Raising a lower bound a few operators at a time: two C–H σ bonds and two lone pairs of the molecule CCN=C(C)F

The molecule C₄H₈FN (SMILES CCN=C(C)F, with its heavy atoms numbered from the left). Bond lengths in Å: C1–H7, C1–H9 1.09. We keep 8 electrons in 7 localized RHF/6-31G orbitals, and freeze the other 40. Filled in the mean field: 1 = σ(C1–H9), 2 = p(F), 3 = σ(C1–H7), 4 = sp(N). Empty: 5 = σ*(C1–H9), 6 = σ*(C1–H7), 7 = outer sp(N). Outer orbitals lie beyond the valence shells.

Let a_p and b_p remove an up and a down electron from orbital p, and E_pq = a_p†a_q + b_p†b_q. Then H = Σ h_pq E_pq + ½ Σ (pq|rs) (E_pq E_rs − δ_qr E_ps) is defined by these rounded integrals, with h_pq = h_qp and (pq|rs) = (qp|rs) = (rs|pq). Any others are set to zero. That can drop small repulsion integrals, apart from their mean field, which we add to h. With that and the rounding, this H is only a model of the active space. Energies are in millihartree.
h11 = −2719, h22 = −2447, h33 = −2799, h44 = −2450, h55 = −1873, h66 = −1925, h77 = −1216, h13 = −124, h14 = 10, h15 = −238, h16 = −52, h17 = −35, h23 = 2, h24 = −17, h27 = 48, h34 = 3, h35 = −29, h36 = −192, h37 = 27, h45 = −5, h46 = 7, h47 = 185, h56 = −16, h57 = −7, h67 = 20
(11|11) = 680, (11|22) = 120, (11|33) = 408, (11|44) = 172, (11|55) = 632, (11|66) = 415, (11|77) = 176, (22|22) = 888, (22|33) = 122, (22|44) = 210, (22|55) = 121, (22|66) = 122, (22|77) = 207, (33|33) = 681, (33|44) = 213, (33|55) = 418, (33|66) = 632, (33|77) = 226, (44|44) = 735, (44|55) = 178, (44|66) = 208, (44|77) = 588, (55|55) = 636, (55|66) = 425, (55|77) = 182, (66|66) = 635, (66|77) = 221, (77|77) = 520
(13|13) = 18, (15|15) = 158, (16|16) = 20, (27|27) = 8, (35|35) = 21, (36|36) = 158, (37|37) = 4, (47|47) = 124, (56|56) = 21, (57|57) = 3, (67|67) = 4
(11|13) = 20, (11|14) = 6, (11|15) = −7, (11|16) = 10, (11|17) = 21, (11|34) = −5, (11|35) = 27, (11|36) = 96, (11|37) = −6, (11|45) = −6, (11|46) = −4, (11|56) = 7, (11|57) = 25, (11|67) = 9, (22|13) = −3, (22|15) = 9, (22|16) = −3, (22|27) = −48, (22|35) = −3, (22|36) = 8, (22|47) = −19, (22|56) = −3, (33|13) = 21, (33|15) = 96, (33|16) = 27, (33|17) = 10, (33|34) = −7, (33|35) = 9, (33|36) = −6, (33|37) = −28, (33|46) = −5, (33|47) = 4, (33|56) = 7, (33|57) = 10, (33|67) = 24, (44|13) = −6, (44|14) = −4, (44|15) = 26, (44|17) = −3, (44|24) = −4, (44|34) = 3, (44|35) = −11, (44|36) = 4, (44|37) = 7, (44|45) = 16, (44|46) = 11, (44|47) = −156, (44|56) = −5, (44|57) = −18, (44|67) = −11, (55|13) = 13, (55|14) = 6, (55|15) = −12, (55|16) = 6, (55|17) = 19, (55|34) = −5, (55|35) = 20, (55|36) = 102, (55|37) = −7, (55|45) = −5, (55|46) = −4, (55|47) = −3, (55|57) = 24, (55|67) = 8, (66|13) = 13, (66|15) = 101, (66|16) = 20, (66|17) = 12, (66|34) = −7, (66|35) = 5, (66|36) = −15, (66|37) = −26, (66|46) = −5, (66|47) = 4, (66|57) = 13, (66|67) = 23, (77|13) = −5, (77|14) = −4, (77|15) = 27, (77|17) = −3, (77|24) = −3, (77|34) = 3, (77|35) = −10, (77|37) = 6, (77|45) = 11, (77|46) = 7, (77|47) = −94, (77|56) = −4, (77|57) = −15, (77|67) = −8
(13|15) = 7, (13|16) = 17, (13|35) = 17, (13|36) = 7, (13|56) = 16, (15|16) = 3, (15|17) = 8, (15|35) = −4, (15|36) = 41, (15|45) = 3, (15|56) = −4, (15|57) = 7, (16|35) = 15, (16|36) = −4, (16|56) = 18, (16|67) = 3, (17|36) = 7, (35|36) = 3, (35|56) = 18, (35|67) = 3, (36|37) = 9, (36|47) = −4, (36|56) = −5, (36|57) = 10, (36|67) = −11, (37|67) = −3, (45|47) = −7, (46|47) = −5, (47|57) = 5, (47|67) = 3

E₀ is the lowest energy of this finite-basis H for 8 electrons with total spin 0. ⟨H⟩ is linear in the moments γ_pq = ⟨E_pq⟩ and Γ(pq|rs) = ⟨E_pq E_rs⟩ − δ_qr γ_ps, the spin-free one- and two-electron reduced density matrices (RDMs). As H is real, we can take the state to be real, with γ_pq = γ_qp and Γ(pq|rs) = Γ(rs|pq) = Γ(qp|sr). Minimizing ⟨H⟩ over all values of the moments that meet a chosen set of necessary conditions is a semidefinite program, and gives a lower bound (the variational 2-RDM method, or bootstrap).

Our operators are the excitations E_pq, the triplet excitations M_pq = √6 b_p†a_q, the singlet pairs S_pq = b_q a_p + b_p a_q, the triplet pairs T_pq = √6 a_q a_p, the hole pairs S† and T†, and c_p = √2 a_p and c†. The square roots only clear fractions. Averaging a state over all directions of its spin leaves γ and Γ unchanged, so we always do so, for trial states too. Then γ and Γ determine the averages of our operators' products. Normal ordering gives
⟨E_pq†E_rs⟩ = δ_pr γ_qs + Γ(qp|rs)
⟨M_pq†M_rs⟩ = 3δ_pr γ_qs − Γ(qp|rs) − 2Γ(qs|rp)
⟨S_pq†S_rs⟩ = Γ(pr|qs) + Γ(ps|qr)
⟨T_pq†T_rs⟩ = Γ(pr|qs) − Γ(ps|qr)
For holes, add 2δ_pq w_rs + 2δ_rs w_pq − δ_ps w_rq − δ_rq w_ps to each Γ(pq|rs), where w = δ − γ.

The N-representability conditions that we impose are:
- Sum rules, two for the number of electrons and one for the total spin: Σ γ_pp = 8, Σ_r Γ(pq|rr) = 7γ_pq and Σ_r Γ(pr|rq) = −2γ_pq.
- Box bounds: 0 ≤ γ_pp ≤ 2, 0 ≤ Γ(pp|qq) ≤ 4, and any other γ is within ±1 and Γ within ±2.
- ⟨A†A⟩ ≥ 0 for each single operator A above.
- The square O†O has ⟨O†O⟩ ≥ 0 for every real combination O of the operators in a chosen basis, so that their moment matrix ⟨A†B⟩ is positive semidefinite. It has a block for each type of operator, and the constant 1 counts as type E. Complete blocks give the P (S, T), Q (S†, T†) and G (E, M) conditions.

This H is small enough to diagonalize, so we do that first. To make a trial state, we take the main kets of the exact lowest state, and optimize and round their amplitudes. This trial state, which we don't normalize, gives an upper bound. In its kets, pq creates the singlet pair a_p†b_q† + a_q†b_p†, and pp creates a_p†b_p†.
ψ = 500|11 22 33 44⟩ − 46|11 22 44 66⟩ − 46|22 33 44 55⟩ − 27|11 22 33 77⟩ + 6|13 22 44 56⟩ + 5|22 44 55 66⟩ − 4|11 22 44 55⟩ − 4|15 22 36 44⟩ − 4|22 33 44 66⟩ − 3|13 22 44 55⟩ − 3|13 22 44 66⟩ + 2|11 22 33 57⟩ + 2|11 22 33 67⟩ + 2|11 22 66 77⟩ + 2|22 33 55 77⟩ − |17 22 36 44⟩
Its energy is U ≈ −12940.640, and its correlation energy, counted from its first ket, is 39. The orbitals hold 1.98, 2.00, 1.98, 1.99, 0.02, 0.02 and 0.01 electrons. By the gap we mean U minus the lower bound, and by a gain or loss a rise or fall of the lower bound. We also solve with complete blocks beforehand, and use that bound and E₀ to judge our progress and decide when to stop.

We start with the operators that come nearest to annihilating ψ, those whose ⟨A†A⟩ in ψ is under 0.5 times its average over all states with this number and spin:
Block E: all but the constant, E11, E22, E33, E44, E51, E52, E53, E54, E61, E62, E63, E64, E71, E72, E73 and E74
Block M: all but M51, M52, M53, M54, M61, M62, M63, M64, M71, M72, M73 and M74
Block S: all but S11, S12, S13, S14, S22, S23, S24, S33, S34 and S44
Block S†: all but S55†, S56†, S57†, S66†, S67† and S77†
Block T: all but T12, T13, T14, T23, T24 and T34
Block T†: all but T56†, T57† and T67†
Block c: c5, c6, c7
Block c†: c1†, c2†, c3†, c4†
The bound is then −14352.

At each step we look for single operators or small groups that would rule out the current minimizer, and shortlist them, mainly by cheap estimates that use ψ. We try each candidate by solving again, and keep the one that raises the bound most per operator. Those that we show or work through are picked afterwards: the winner, and a sample that favours large gains and violations. Choices are made before rounding, and ties or very near ties are broken arbitrarily. Gains, losses and computed bounds follow from the rounded gaps, so a very small gain or loss shows as zero. Moments, matrix entries, weights and other diagnostics are each rounded from unrounded values, so they can disagree in the last digits, or show as zero when small. Numbers are computed in floating point unless they are called proved. Proved bounds are rounded outwards, and the windows between them come from the printed numbers, as do percentages. By the minimizer we mean the optimal moments, taken near their analytic centre if they aren't unique.

In tables, O combines the new operators, and perhaps some already in the basis, so that its square has a negative average at the minimizer.

Steps 1 to 3, showing only what we keep:
step | gap | add | O | ⟨O†O⟩ | in ψ | gain
1 | 1411 | E63 | E63 + 0.8 E15 + 0.8 E17 + 0.8 E37 | −7.6 | 1.9 | 564
2 | 847 | M51 | M17 + M45 − M51 | −18 | 5.9 | 411
3 | 436 | S44 | S44 − S57 + S77 | −12 | 3.5 | 284

The dual solution is a certificate: it writes ⟨H⟩ as the bound plus nonnegative terms, such as weighted squares. A term's slack is its value in ψ, so the slacks add up to the gap and show where the bound, or ψ, falls short. In a tight certificate, an operator's square can therefore have a large weight only if the operator nearly annihilates ψ. A certificate's split into squares isn't unique, so squares that we quote in different places can come from different splits.

Step 4. The gap is 151.6. We try 25 candidates, and show 9.
Terms with most slack, taking at most one from each block: 21(2 + Γ(35|35)) has 42; 20(2 + Γ(16|16)) has 40; 8.0(2 + Γ(27|27)) has 16.
The off-diagonal moments that lower the minimizer's energy most, relative to ψ, are Γ(35|35) = −2 (−0.02 in ψ; coefficient 21 in ⟨H⟩, counting every term with this moment), Γ(16|16) = −2 (−0.02 in ψ; coefficient 20 in ⟨H⟩) and Γ(15|15) = −0.33 (−0.18 in ψ; coefficient 158 in ⟨H⟩).
add | O | ⟨O†O⟩ | in ψ | gain
E51 | E15 + E36 + 0.3 E51 + 0.3 E63 | −0.20 | 0.13 | 12.4
E53 | E35 + 0.6 E53 | −1.7 | 0.69 | 44.2
M53 | M35 − 0.6 M53 | −5.1 | 2.1 | 48.6
M63 | M36 − 0.2 M63 − 0.1 M51 | −0.13 | 0.12 | 13.6
S11 | S66 + 0.6 S11 | −3.4 | 1.4 | 47.5
S33 | S55 + 0.6 S33 | −3.4 | 1.4 | 58.0
S55† | S33† + 0.6 S55† | −3.4 | 1.4 | 50.3
S66† | S11† + 0.6 S66† | −3.4 | 1.4 | 49.1
S77† | S22† + 0.6 S77† | −3.4 | 1.4 | 29.4
We keep S33, which takes a singlet pair from σ(C1–H7). To see why S66 and S33 go together, note that S66|11 22 44 66⟩ = S33|11 22 33 44⟩. These kets have amplitudes −46 and 500 in ψ, so they cancel in S66 + 0.092 S33. Its square averages to 0.00055 in ψ, against 0.034 for S66 alone. The new certificate has S33 in the square of S66 + 0.23 S55 + 0.14 S67 + 0.13 S33 + …, with weight 166, and its cross terms with S33 supply all of the coefficient 21 of Γ(35|35) in ⟨H⟩.

Step 5. The gap is 93.6. We try 24 candidates, and show 9.
(a) The minimizer has Γ(16|16) = −2 (−0.02 in ψ; coefficient 20 in ⟨H⟩), γ11 = 1.95, γ66 = 0.04, Γ(11|66) = 0.06 and Γ(16|61) = −0.03. For O = M16 − 0.6 M61,
⟨O†O⟩ = [3γ66 − 2Γ(11|66) − Γ(16|61)] + 0.36[3γ11 − 2Γ(11|66) − Γ(16|61)] + 3.6Γ(16|16) = 0.03 + 2.07 − 7.20 = −5.10, against 2.1 in ψ.
Adding M61 would constrain Γ(16|16), whose box-bound term has slack 40. It gains 45.0.
(b) The minimizer has Γ(11|11) = 1.90 and Γ(66|66) = 0.03. For O = S11† + 0.6 S66†,
⟨O†O⟩ = [4 − 4γ11 + 2Γ(11|11)] + 0.36[4 − 4γ66 + 2Γ(66|66)] + 2.4Γ(16|16) = 0.00 + 1.40 − 4.80 = −3.40, against 1.4 in ψ.
Adding S66† would constrain Γ(16|16), whose box-bound term has slack 40. It gains 44.9.
Gains from other candidates: E51 → 11.3; E61 → 39.4; E72 → 15.2; M72 → 15.2; S11 → 44.2; S13 → 5.2; S55† → 8.1.
We keep M61, which moves an electron from σ(C1–H9) to σ*(C1–H7) and flips its spin.

Step 6. The gap is 48.6. We try 24 candidates, and show 6.
(a) The minimizer has Γ(27|27) = −2 (0.00 in ψ; coefficient 8 in ⟨H⟩), γ22 = 1.99, γ77 = 0.03 and Γ(27|72) = −0.02. For O = E27 + 0.6 E72,
⟨O†O⟩ = [γ77 + Γ(27|72)] + 0.36[γ22 + Γ(27|72)] + 1.2Γ(27|27) = 0.01 + 0.71 − 2.40 = −1.68, against 0.72 in ψ.
Adding E72 gains 15.1.
(b) The minimizer has Γ(22|22) = 1.99 and Γ(77|77) = 0.03. For O = S22† + 0.6 S77†,
⟨O†O⟩ = [4 − 4γ22 + 2Γ(22|22)] + 0.36[4 − 4γ77 + 2Γ(77|77)] + 2.4Γ(27|27) = 0.02 + 1.42 − 4.80 = −3.36, against 1.4 in ψ.
Adding S77† gains 23.7.
Gains from other candidates: M63 → 3.6; M72 → 15.1; S22 → 15.9; S55† → 5.5.
We keep S77†, which puts a singlet pair into outer sp(N). Note that S44†|11 22 33 77⟩ = S77†|11 22 33 44⟩. These kets have amplitudes −27 and 500 in ψ, so they cancel in S44† + 0.054 S77†. Its square averages to 0.00028 in ψ, against 0.012 for S44† alone. The new certificate has S77† in the square of S44† − 0.25 S47† + 0.12 S22† + 0.07 S77† + …, with weight 247, and its cross terms with S77† supply all of the coefficient 8 of Γ(27|27) in ⟨H⟩.

If a square averages to −v at the minimizer, forcing it up to zero should raise the bound by about kv²/2, where k is its stiffness. A new operator often gains more than that, since it allows other squares too. One extra solve gives the stiffness of every square: 1/k = gᵀ(∇²Φ)⁻¹g, where g is the gradient of that average with respect to the independent moments, and Φ = −μ Σ log det is the interior-point solver's barrier, summed over the blocks and scalar inequalities, at the central path's point with μ = gap/200. These estimates can be a poor guide, so we leave them out at steps where box bounds account for much of the gap, and out of a step's table, or its set of worked examples, if that has an estimate far above the gap.

Step 7. The gap is 24.91. We try 24 candidates, and show 8.
(a) The minimizer has Γ(35|35) = −0.13 (−0.02 in ψ; coefficient 21 in ⟨H⟩) and Γ(16|35) = −0.08 (−0.01 in ψ; coefficient 30 in ⟨H⟩). For A = E35, B = E16 and C = E53,
⟨A†A⟩ = γ55 + Γ(35|53) = 0.009
⟨A†B⟩ = Γ(16|53) = −0.0013, ⟨B†B⟩ = γ66 + Γ(16|61) = 0.006
⟨A†C⟩ = Γ(35|35) = −0.130, ⟨B†C⟩ = Γ(16|35) = −0.081, ⟨C†C⟩ = γ33 + Γ(35|53) = 1.94
So O = A + 0.8B + 0.1C has ⟨O†O⟩ = −0.0088, against 0.016 in ψ.
Adding E53 would give the enlarged matrix the lowest eigenvalue −0.0089, whose eigenvector's square has stiffness 63, which suggests a gain of less than 0.01. It gains 0.18.
(b) The minimizer has Γ(16|37) = 0.24 (0.00 in ψ; coefficient 0 in ⟨H⟩) and Γ(36|36) = −0.24 (−0.18 in ψ; coefficient 158 in ⟨H⟩). For A = M17, B = M36 and C = M63,
⟨A†A⟩ = 3γ77 − 2Γ(11|77) − Γ(17|71) = 0.00
⟨A†B⟩ = −2Γ(13|67) − Γ(17|63) = 0.01, ⟨B†B⟩ = 3γ66 − 2Γ(33|66) − Γ(36|63) = 0.08
⟨A†C⟩ = −2Γ(16|37) − Γ(17|36) = −0.42, ⟨B†C⟩ = −3Γ(36|36) = 0.72, ⟨C†C⟩ = 3γ33 − 2Γ(33|66) − Γ(36|63) = 5.88
So O = A − 0.9B + 0.2C has ⟨O†O⟩ = −0.15, against 0.083 in ψ.
Adding M63 would give eigenvalue −0.13 and stiffness 14, so we expect 0.12. It gains 3.43.
Gains from other candidates: E51 → 6.31; E61 → 0.30; M53 → 3.96; S11 → 1.71; S55† → 4.79; S66† → 3.58.
We keep E51, which moves an electron from σ(C1–H9) to σ*(C1–H9). Note that E15|22 33 44 55⟩ = E51|11 22 33 44⟩. These kets have amplitudes −46 and 500 in ψ, so they cancel in E15 + 0.092 E51. Its square averages to 0.0016 in ψ, against 0.018 for E15 alone. The new certificate has E51 in the square of E15 + 0.57 E36 + 0.2 E17 + 0.14 E51 + …, with weight 164, and its cross terms with E51 supply 27 of the coefficient 82 of Γ(15|36) in ⟨H⟩.

Step 8. The gap is 18.60. We try 25 candidates, and show 8.
Slack in each block or other part of the certificate, leaving out any that rounds to zero: E 3.3, M 9.4, S 3.0, S† 2.3, T 0.2, T† 0.4.
Terms with most slack: the square of M15 + 0.36 M36 + 0.27 M66 + 0.18 M16 + … with weight 99 has 3.4; the square of S66 + 0.23 S55 − 0.17 S15 + 0.17 S67 + … with weight 157 has 2.2; the square of E36 + 0.34 E15 + 0.33 E17 − 0.29 E47 + … with weight 156 has 1.6.
(a) The minimizer has Γ(33|33) = 1.940 (1.98 in ψ), Γ(36|36) = −0.24 (−0.18 in ψ; coefficient 158 in ⟨H⟩), γ33 = 1.969, γ66 = 0.04 and Γ(66|66) = 0.03. For O = S33† + 0.1 S66†,
⟨O†O⟩ = [4 − 4γ33 + 2Γ(33|33)] + 0.01[4 − 4γ66 + 2Γ(66|66)] + 0.4Γ(36|36) = 0.004 + 0.039 − 0.096 = −0.053, against 0.0005 in ψ.
Adding S66† would give eigenvalue −0.062 and stiffness 2700, so we expect 5.2. It gains 4.91.
(b) The minimizer has Γ(16|35) = −0.22 (−0.01 in ψ; coefficient 30 in ⟨H⟩) and Γ(35|35) = −0.13 (−0.02 in ψ; coefficient 21 in ⟨H⟩). For A = M35, B = M16, C = M53 and D = M61,
⟨A†A⟩ = 3γ55 − 2Γ(33|55) − Γ(35|53) = 0.027
⟨A†B⟩ = −2Γ(13|56) − Γ(16|53) = 0.005, ⟨B†B⟩ = 3γ66 − 2Γ(11|66) − Γ(16|61) = 0.022
⟨A†C⟩ = −3Γ(35|35) = 0.40, ⟨B†C⟩ = −2Γ(15|36) − Γ(16|35) = 0.35, ⟨C†C⟩ = 3γ33 − 2Γ(33|55) − Γ(35|53) = 5.84
⟨A†D⟩ = −2Γ(15|36) − Γ(16|35) = 0.35, ⟨B†D⟩ = −3Γ(16|16) = 0.15, ⟨C†D⟩ = −2Γ(13|56) − Γ(16|53) = 0.00, ⟨D†D⟩ = 3γ11 − 2Γ(11|66) − Γ(16|61) = 5.82
So O = A + 0.7B − 0.1C − 0.1D has ⟨O†O⟩ = −0.059, against 0.069 in ψ.
Adding M53 would give eigenvalue −0.047 and stiffness 740, so we expect 0.82. It gains 2.17.
Gains from other candidates: E53 and E73 → 2.21; M63 → 4.50; M71 → 0.13; S11 → 1.90; S13 → 1.54; S55† → 4.35.
We keep S66†, which puts a singlet pair into σ*(C1–H7). Note that S33†|11 22 44 66⟩ = S66†|11 22 33 44⟩. These kets have amplitudes −46 and 500 in ψ, so they cancel in S33† + 0.092 S66†. Its square averages to 0.00027 in ψ, against 0.034 for S33† alone. The new certificate has S66† in the square of S33† − 0.51 S36† + 0.18 S11† + 0.11 S66† + …, with weight 151, and its cross terms with S66† supply 67 of the coefficient 158 of Γ(36|36) in ⟨H⟩.

Step 9. The gap is 13.69. We try 24 candidates, and show 8.
Slack by part: E 3.0, M 5.1, S 2.7, S† 2.5, T 0.2, T† 0.2.
Terms with most slack: the square of M15 + 0.36 M36 − 0.28 M33 − 0.15 M66 + … with weight 123 has 3.1; the square of S66 − 0.74 S15 + 0.48 S55 − 0.43 S36 + … with weight 86 has 1.6.
Off the diagonal, the energy is lowered most by Γ(11|36) = −0.04 (0.00 in ψ; coefficient 192 in ⟨H⟩), Γ(16|35) = −0.21 (−0.01 in ψ; coefficient 30 in ⟨H⟩) and Γ(15|15) = −0.22 (−0.18 in ψ; coefficient 158 in ⟨H⟩).
The minimizer has Γ(16|37) = 0.34 (0.00 in ψ; coefficient 0 in ⟨H⟩), γ33 = 1.97, γ66 = 0.028, Γ(16|61) = −0.023 and Γ(37|73) = −0.01. For O = E16 − 0.2 E73,
⟨O†O⟩ = [γ66 + Γ(16|61)] + 0.04[γ33 + Γ(37|73)] − 0.4Γ(16|37) = 0.005 + 0.078 − 0.136 = −0.053, against 0.078 in ψ.
Adding E73 would give eigenvalue −0.055 and stiffness 36, so we expect 0.05. It gains 0.26.
Other candidates:
add | lowest eigenvector of the enlarged matrix | eigenvalue −v | eigenvector's square in ψ | k | kv²/2 | gain
E53 | 0.8 E16 + 0.5 E35 − 0.2 E17 + 0.1 E53 + … | −0.028 | 0.028 | 750 | 0.29 | 1.77
E61 | 0.8 E37 − 0.5 E35 − 0.2 E61 + 0.06 E36 + … | −0.073 | 0.070 | 37 | 0.10 | 1.22
M63 | 0.6 M17 − 0.5 M36 − 0.5 M15 + 0.2 M63 + … | −0.15 | 0.071 | 7.0 | 0.08 | 3.38
M71 | 0.8 M36 + 0.3 M15 + 0.3 M35 + 0.09 M71 + … | −0.027 | 0.11 | 26 | 0.01 | 0.17
S11 | S55 − 0.1 S15 + 0.1 S11 + 0.09 S66 + … | −0.038 | 0.015 | 1700 | 1.2 | 1.73
S13 | 0.7 S67 − 0.6 S56 + 0.2 S66 − 0.2 S13 + … | −0.054 | 0.047 | 70 | 0.10 | 0.82
S55† | 0.8 S11† + 0.5 S33† + 0.1 S55† + 0.06 S14† + … | −0.062 | 0.0076 | 1400 | 2.7 | 3.11
We keep M63, which moves an electron from σ(C1–H7) to σ*(C1–H7) and flips its spin.

Step 10. The gap is 10.31. We try 27 candidates.
As a check, we then solve for each operator not yet in block E, with these gains: the constant → 0.02; E11 → 0.05; E22 → 0.02; E33 → 0.01; E44 → 0.02; E52 → 0.00; E53 → 0.62; E54 → 0.02; E61 → 0.04; E62 → 0.00; E64 → 0.00; E71 → 0.41; E72 → 0.00; E73 → 0.12; E74 → 0.42.
And for each not yet in block M: M52 → 0.00; M53 → 1.44; M54 → 0.06; M62 → 0.00; M64 → 0.06; M71 → 0.09; M72 → 0.00; M73 → 0.22; M74 → 0.05.
And for each not yet in block S: S11 → 2.10; S12 → 0.00; S13 → 0.19; S14 → 0.04; S22 → 0.00; S23 → 0.00; S24 → 0.00; S34 → 0.03.
And for each not yet in block S†: S55† → 3.14; S56† → 0.03; S57† → 0.29; S67† → 0.22.
And for each not yet in block T: T12 → 0.00; T13 → 0.00; T14 → 0.04; T23 → 0.00; T24 → 0.00; T34 → 0.01.
And for each not yet in block T†: T56† → 0.00; T57† → 0.04; T67† → 0.03.
The best of these is also the best of our candidates. We keep S55†, which puts a singlet pair into σ*(C1–H9). Note that S11†|22 33 44 55⟩ = S55†|11 22 33 44⟩. These kets have amplitudes −46 and 500 in ψ, so they cancel in S11† + 0.092 S55†. Its square averages to 0.00027 in ψ, against 0.034 for S11† alone. The new certificate has S55† in the square of S11† + 0.32 S33† − 0.3 S15† + 0.1 S55† + …, with weight 111, and its cross terms with S55† supply 46 of the coefficient 158 of Γ(15|15) in ⟨H⟩.

Step 11. The gap is 7.17. We try 27 candidates, and show 13.
Slack by part: E 2.8, M 1.4, S 1.1, S† 1.2, T 0.4, T† 0.3.
Terms with most slack: the square of E16 − 0.94 E13 + 0.88 E31 − 0.87 E36 + … with weight 34 has 1.0; the square of M35 − 0.45 M31 + 0.39 M33 + 0.34 M11 + … with weight 31 has 0.5.
(a) The minimizer has Γ(55|77) = 0.016 (0.000 in ψ) and Γ(55|55) = 0.006 (0.017 in ψ). For A = E55, B = E77, C = E11 and D = E44,
⟨A†A⟩ = γ55 + Γ(55|55) = 0.030
⟨A†B⟩ = Γ(55|77) = 0.016, ⟨B†B⟩ = γ77 + Γ(77|77) = 0.022
⟨A†C⟩ = Γ(11|55) = 0.001, ⟨B†C⟩ = Γ(11|77) = 0.017, ⟨C†C⟩ = γ11 + Γ(11|11) = 3.951
⟨A†D⟩ = Γ(44|55) = 0.038, ⟨B†D⟩ = Γ(44|77) = 0.000, ⟨C†D⟩ = Γ(11|44) = 3.939, ⟨D†D⟩ = γ44 + Γ(44|44) = 3.972
So O = A − 0.9B + 0.8C − 0.8D has ⟨O†O⟩ = −0.036, against 0.0022 in ψ.
Adding E11 and E44 would give eigenvalue −0.022 and stiffness 7700, so we expect 1.9. They gain 3.02, and separately they gain 0.10 and 0.11.
(b) The minimizer has Γ(44|44) = 1.984 (1.994 in ψ) and Γ(47|47) = −0.135 (−0.107 in ψ; coefficient 124 in ⟨H⟩). For A = S44†, B = S77† and C = S56†,
⟨A†A⟩ = 4 − 4γ44 + 2Γ(44|44) = 0.0185
⟨A†B⟩ = 2Γ(47|47) = −0.270, ⟨B†B⟩ = 4 − 4γ77 + 2Γ(77|77) = 3.97
⟨A†C⟩ = 2Γ(45|46) = 0.056, ⟨B†C⟩ = 2Γ(57|67) = 0.00, ⟨C†C⟩ = 2 − γ55 − γ66 + Γ(55|66) + Γ(56|65) = 1.97
So O = A + 0.07B − 0.03C has ⟨O†O⟩ = −0.0014, against 0.0031 in ψ.
Adding S56† would give eigenvalue −0.0066 and stiffness 3600, so we expect 0.08. It gains 0.29.
Gains from other candidates: E11, E44 and E74 → 3.47; E22 → 0.07; E71 → 0.41; E74 → 0.51; M64 → 0.06; M71 → 0.06; M73 → 0.12; S11 → 1.49; S34 → 0.09; T34 → 0.05; T67† → 0.09.
We keep E11 and E44. The sum E44 + E77 counts the electrons in sp(N) and outer sp(N) together, and that number fluctuates much less than its parts: its variance is 0.00008 in ψ, against 0.012 for E44 alone. The new certificate has E44 in the square of E11 − E44 + E55 − 0.99 E77 + …, with weight 99.

Step 12. The gap is 4.15. We try 24 candidates, and show 9.
Terms with most slack: the square of E17 − 0.86 E47 + 0.7 E15 + 0.38 E36 + … with weight 49 has 0.9; the square of M15 + 0.66 M11 + 0.35 M36 + 0.34 M55 + … with weight 62 has 0.26; the square of S66 − 0.47 S36 + 0.21 S67 + 0.13 S55 + … with weight 109 has 0.26.
(a) The minimizer has Γ(35|65) = −0.0019 (0.0000 in ψ; coefficient 36 in ⟨H⟩), Γ(15|15) = −0.189 (−0.182 in ψ; coefficient 158 in ⟨H⟩), Γ(11|11) = 1.98, Γ(13|16) = 0.000, Γ(33|66) = 0.0008, Γ(36|63) = 0.0000 and Γ(55|55) = 0.0187. For O = S36 + 0.9 S55 + 0.1 S11,
⟨O†O⟩ = [Γ(33|66) + Γ(36|63)] + 1.62Γ(55|55) + 0.02Γ(11|11) + 3.6Γ(35|65) + 0.4Γ(13|16) + 0.36Γ(15|15) = 0.0008 + 0.0303 + 0.0396 − 0.0068 + 0.0000 − 0.0680 = −0.0041, against 0.0034 in ψ.
Adding S11 would give eigenvalue −0.015 and stiffness 2900, so we expect 0.33. It gains 0.45.
(b) The minimizer has Γ(36|47) = 0.10 (0.00 in ψ; coefficient −8 in ⟨H⟩). For A = E47, B = E36, C = E63 and D = E74,
⟨A†A⟩ = γ77 + Γ(47|74) = 0.008
⟨A†B⟩ = Γ(36|74) = −0.0084, ⟨B†B⟩ = γ66 + Γ(36|63) = 0.019
⟨A†C⟩ = Γ(36|47) = 0.095, ⟨B†C⟩ = Γ(36|36) = −0.184, ⟨C†C⟩ = γ33 + Γ(36|63) = 1.98
⟨A†D⟩ = Γ(47|47) = −0.121, ⟨B†D⟩ = Γ(36|47) = 0.095, ⟨C†D⟩ = Γ(36|74) = −0.01, ⟨D†D⟩ = γ44 + Γ(47|74) = 1.99
So O = A − 0.8B − 0.1C + 0.1D has ⟨O†O⟩ = −0.014, against 0.0068 in ψ.
Adding E74 would give eigenvalue −0.011 and stiffness 26, so we expect less than 0.01. It gains 0.45.
Gains from other candidates: the constant → 0.40; E22 → 0.21; E33 → 0.48; M53 → 0.15; M73 → 0.04; S57† → 0.14; S67† → 0.09.
We keep E33, which counts the electrons in σ(C1–H7). The sum E33 + E66 counts the electrons in σ(C1–H7) and σ*(C1–H7) together, and that number fluctuates much less than its parts: its variance is 0.00067 in ψ, against 0.035 for E33 alone. The new certificate has E33 in the square of E33 + 0.98 E66 − 0.62 E44 − 0.53 E31 + …, with weight 95, and its cross terms with E33 supply −100 of the coefficient −248 of γ13 in ⟨H⟩.

Step 13. The gap is 3.67. We try 27 candidates, and show 12.
Slack by part: E 1.93, M 0.78, S 0.57, S† 0.29, T 0.07, T† 0.03.
(a) The minimizer has Γ(36|47) = 0.09 (0.00 in ψ; coefficient −8 in ⟨H⟩). For A = E47, B = E36, C = E63 and D = E74,
⟨A†A⟩ = γ77 + Γ(47|74) = 0.007
⟨A†B⟩ = Γ(36|74) = −0.0081, ⟨B†B⟩ = γ66 + Γ(36|63) = 0.019
⟨A†C⟩ = Γ(36|47) = 0.089, ⟨B†C⟩ = Γ(36|36) = −0.185, ⟨C†C⟩ = γ33 + Γ(36|63) = 1.98
⟨A†D⟩ = Γ(47|47) = −0.121, ⟨B†D⟩ = Γ(36|47) = 0.089, ⟨C†D⟩ = Γ(36|74) = −0.01, ⟨D†D⟩ = γ44 + Γ(47|74) = 1.99
So O = A − 0.9B − 0.1C + 0.1D has ⟨O†O⟩ = −0.014, against 0.0063 in ψ.
Adding E74 would give eigenvalue −0.010 and stiffness 26, so we expect less than 0.01. It gains 0.44.
(b) The minimizer has Γ(36|47) = 0.09 (0.00 in ψ; coefficient −8 in ⟨H⟩) and Γ(17|36) = −0.07 (−0.01 in ψ; coefficient 14 in ⟨H⟩). For A = T67, B = T13 and C = T34,
⟨A†A⟩ = Γ(66|77) − Γ(67|76) = 0.0051
⟨A†B⟩ = Γ(16|37) − Γ(17|36) = 0.135, ⟨B†B⟩ = Γ(11|33) − Γ(13|31) = 5.89
⟨A†C⟩ = Γ(36|47) − Γ(37|46) = 0.139, ⟨B†C⟩ = Γ(13|34) − Γ(14|33) = 0.00, ⟨C†C⟩ = Γ(33|44) − Γ(34|43) = 5.93
So O = A − 0.02B − 0.02C has ⟨O†O⟩ = −0.0011, against 0.0044 in ψ.
Adding T13 and T34 would give eigenvalue −0.0030 and stiffness 1100, so we expect less than 0.01. They gain 0.02, and separately they gain 0.00 and 0.02.
Gains from other candidates: E54 → 0.07; E61 → 0.14; E71 → 0.39; M71 → 0.06; M73 → 0.08; M74 → 0.01; S11 → 0.43; S13 → 0.06; S56† → 0.12; T67† → 0.04.
We keep E74, which moves an electron from sp(N) to outer sp(N).

Step 14. The gap is 3.23. We try 27 candidates, and show 9.
Off the diagonal, the energy is lowered most by Γ(44|47) = 0.010 (0.000 in ψ; coefficient −312 in ⟨H⟩), Γ(15|33) = −0.007 (0.000 in ψ; coefficient 192 in ⟨H⟩), γ37 = −0.025 (0.000 in ψ; coefficient 54 in ⟨H⟩) and Γ(47|47) = −0.118 (−0.107 in ψ; coefficient 124 in ⟨H⟩).
add | eigenvector | −v | in ψ | k | kv²/2 | gain
E71 | 0.9 E36 − 0.3 E35 − 0.2 E16 + 0.05 E71 + … | −0.0052 | 0.0052 | 9300 | 0.13 | 0.61
M54 | 0.7 M44 − 0.6 M55 − 0.2 M15 + 0.03 M54 + … | −0.0055 | 0.0075 | 120 | <0.01 | 0.10
M73 | 0.5 M16 − 0.5 M77 + 0.5 M33 − 0.03 M73 + … | −0.0044 | 0.0073 | 2100 | 0.02 | 0.09
M74 | 0.7 M47 + 0.6 M36 + 0.3 M16 − 0.05 M74 + … | −0.0043 | 0.0021 | 96 | <0.01 | 0.01
S11 | 0.7 S55 + 0.6 S66 − 0.4 S67 + 0.08 S11 + … | −0.016 | 0.0012 | 900 | 0.12 | 0.42
S34 | 0.7 S47 + 0.5 S67 − 0.4 S56 + 0.019 S34 + … | −0.00062 | 0.0017 | 1700 | <0.01 | 0.02
S67† | 0.7 S11† − 0.5 S33† + 0.3 S44† − 0.04 S67† + … | −0.0023 | 0.0027 | 1900 | 0.01 | 0.06
T14 | 0.9 T15 − 0.3 T47 + 0.2 T17 − 0.023 T14 + … | −0.0030 | 0.0048 | 6900 | 0.03 | 0.07
T67† | 0.8 T13† − 0.5 T36† + 0.2 T34† − 0.03 T67† + … | −0.0039 | 0.0060 | 4600 | 0.03 | 0.06
We keep E71, which moves an electron from σ(C1–H9) to outer sp(N).

Steps 15 to 17, showing only what we keep:
step | gap | add | O | ⟨O†O⟩ | in ψ | gain
15 | 2.621 | S11 | S55 + S66 + 0.1 S11 + 0.1 S33 | −0.029 | 0.0011 | 0.479
16 | 2.142 | E73 | E15 − 0.3 E36 + 0.09 E51 − 0.02 E73 | −0.00089 | 0.0010 | 0.183
17 | 1.959 | E54 | E36 − 0.3 E15 + 0.09 E63 − 0.02 E54 + 0.01 E71 | −0.00069 | 0.0011 | 0.122

With 18 operators added, the bound is −12942.477 and the gap is 1.837. We stop here, because little is left to gain in this way.

To judge what completing one block would gain, we can add up kv²/2 over the negative eigenvectors that it would have at the last minimizer:
block | lowest eigenvalue | Σ kv²/2 | gain
E | −0.0016 | 0.001 | 0.263
M | −0.0086 | 0.015 | 0.161
S | −0.0054 | 0.001 | 0.120
S† | −0.0037 | 0.033 | 0.147
T | −0.00027 | 0.001 | 0.004
T† | −0.00031 | 0.001 | 0.002
Completing every block, which gives all of P, Q and G, would leave a gap of 1.429. Adding the T1 and T2 conditions as well, ⟨O†O + OO†⟩ ≥ 0 for every cubic O, would leave 0.235.

To see which of the first 16 choices still matter, we take each out of the final basis in turn:
operators | gain when added | loss if removed now
E63 | 564 | 10.14
M51 | 411 | 3.54
S44 | 284 | 0.484
S33 | 58.0 | 0.549
M61 | 45.0 | 0.053
S77† | 23.7 | 16.07
E51 | 6.31 | 9.75
S66† | 4.91 | 0.645
M63 | 3.38 | 3.43
S55† | 3.14 | 0.756
E11, E44 | 3.02 | 2.66
E33 | 0.48 | 0.610
E74 | 0.44 | 0.744
E71 | 0.61 | 0.663
S11 | 0.479 | 0.494
E73 | 0.183 | 0.180

Call an orbital full if it holds over 1.5 electrons in ψ, empty if under 0.5, and otherwise half-full. This is what the bound loses when a whole class of operators is taken out of the basis, leaving aside the constant and any linear operators:
block | takes electrons from | puts them into | operators | loss
E | full | full | 15 | 4.79
E | empty | full | 12 | 46.2
E | full | empty | 6 | 43.0
E | empty | empty | 9 | 5.04
M | full | full | 16 | 0.282
M | empty | full | 12 | 60.3
M | full | empty | 3 | 60.1
M | empty | empty | 9 | 0.396
S | full, full | – | 3 | 1.40
S | empty, full | – | 12 | 0.060
S | empty, empty | – | 6 | 1.44
S† | – | full, full | 10 | 17.37
S† | – | empty, full | 12 | 0.051
S† | – | empty, empty | 3 | 17.37
T | empty, full | – | 12 | 0.007
T | empty, empty | – | 3 | 0.001
T† | – | full, full | 6 | 0.002
T† | – | empty, full | 12 | 0.034

A cheaper search takes the candidate with the highest score per operator at each step, without trying the others. Let −v be the lowest eigenvalue that the candidate's block would have at the minimizer, and s the average in ψ of that eigenvector's square. To offset the factors √6, we divide the violations in blocks M, T and T† by 3 before comparing them. From the same start, each score picks up to 13 operators, and stops sooner if it finds no candidate that fits. These are its picks, and the gap after each:
By the violation v: S33 → 1008; S11 → 627; S13 → 477; S44 → 197.2; S14 → 184.8; E63 → 43.6; S77† → 21.40; S55† → 17.30; E51 → 9.99; S66† → 8.67; M51 and M63 → 5.48; E74 → 5.07.
By the relative violation v/(v + s): S13 → 1252; S67† → 1195; S57† → 1133; S56† → 1109; E63 → 674; M63 → 668; S55† → 323; S77† → 65.9; S44 → 61.1; S33 → 58.2; S11 → 15.62; S66† → 14.64; E51 → 6.81.
By their product v²/(v + s): S33 → 1008; S13 → 855; S11 → 477; S44 → 197.2; S14 → 184.8; E63 → 43.6; S77† → 21.40; S55† → 17.30; E51 → 9.99; S66† → 8.67; M51 and M63 → 5.48; E74 → 5.07.
The search above left 3.67 after 13 operators.

The sum-of-squares certificate for the conditions that we chose, rounded to rational numbers and verified in exact arithmetic, proves E₀ ≥ −12942.478. These are some of its main squares:
weight | operator | slack
426 | E36 + 0.15 E15 + 0.14 E55 + 0.13 E11 + … | 0.18
409 | E15 + 0.13 E66 + 0.13 E33 − 0.11 E55 + … | 0.11
195 | E44 + 0.97 E77 − 0.54 E11 − 0.52 E55 + … | 0.05
81 | M15 + 0.31 M36 − 0.24 M66 − 0.22 M33 + … | 0.07
71 | M36 + 0.26 M66 + 0.25 M33 − 0.09 M63 + … | 0.03
68 | E11 − E33 + 0.95 E55 − 0.95 E66 + … | 0.56

With the trial state, we have proved −12942.478 ≤ E₀ ≤ −12940.640, a window of 1.838, or 4.7% of ψ's correlation energy. Our earlier diagonalization gave E₀ ≈ −12940.874, so the lower bound is off by 1.604 and the upper by 0.234.